Slowest relaxation of exchange of quanta between equally spaced levels

N particles react by
A + C ⇌ 2B, k = 4 forward, 1 back
at rates k·nn′/N, or k·n(n − 1)/N for like reactants. Bound the master equation's least nonzero decay rate Δ, over all compositions, as N → ∞.

Write dp/dt = −Hp/N. Detailed balance holds at A:B:C = 1:2:1, so H is similar to a sum of positive terms hᵢⱼ, one for each pair of particles. It conserves n(B) + 2n(C). Two particles: H = [[4,−2], [−4,2]] on AC,BB; and H = 0 on any other pair. So a pair term has norm 6.

Upper bounds. The fractions obey a′ = −4ac + b², b′ = 8ac − 2b², c′ = −4ac + b². Near an equilibrium, linear observables are eigenfunctions up to an error of order 1/√N, so each nonzero eigenvalue x of the linearized dynamics is at least Δ. Among the species present, its matrix is minus the Jacobian. For absent species it is instead minus the rate matrix of one such particle in that background, which counts as lost when a reaction leaves two of them. For example, by composition A:B:C,
1:0:0 has [[0,0,0], [0,0,0], [0,0,4]], x²(x − 4) = 0, so Δ ≤ 4.
0:0:1 has [[4,0,0], [0,0,0], [0,0,0]], x²(x − 4) = 0, so Δ ≤ 4.
1:2:1 has [[1,−1,1], [−2,2,−2], [1,−1,1]], x²(x − 4) = 0, so Δ ≤ 4.
1:4:4 has [[16,−8,4], [−32,16,−8], [16,−8,4]]/9, x²(x − 4) = 0, so Δ ≤ 4.

Lower bounds. H² sums products of pair terms that coincide (≥ 0), share one particle (T) or are disjoint (R ≥ 0). If T + tR ≥ κH for n particles and some fixed t, averaging over the n-subsets of N particles gives T + tR(n − 3)/(N − 3) ≥ κH(N − 2)/(n − 2). For large N the left side is at most H², so Δ ≥ κ/(n − 2). For n = 3, κ is the least generalized eigenvalue away from the zero mode. On the class of connected states on which H acts, leaving out repeated spectra:
AAC,ABB: H = [[8,−2], [−8,2]], T = [[32,−8], [−32,8]], κ = 4
So Δ ≥ 4.

Lower bounds on Δ as n grows. Knabe's version uses only the n-particle gap ε and the pair term's norm, and the other columns are κ/(n − 2):
n | largest matrix | gap ε of H ≥ | Knabe (ε − 6)/(n − 2) | t = 0 | t = 1 | t = 100 | seconds
3 | 2 | 10 | 4 | 4 | 4 | 4 | 0.02
4 | 3 | 14 | 4 | 4 | 4 | 4 | 0.04
5 | 3 | 18 | 4 | 4 | 4 | 4 | 0.06
7 | 4 | 26 | 4 | 4 | 4 | 4 | 0.08
10 | 6 | 38 | 4 | 4 | 4 | 4 | 0.1
15 | 8 | 58 | 4 | 4 | 4 | 4 | 0.2
25 | 13 | 98 | 4 | 4 | 4 | 4 | 0.3

So Δ = 4 exactly. A worst state (uncertified) at n = 25, t = 100 has mean composition 96:<1:4%, against 100:0:0% for the nearest tied best equilibrium above.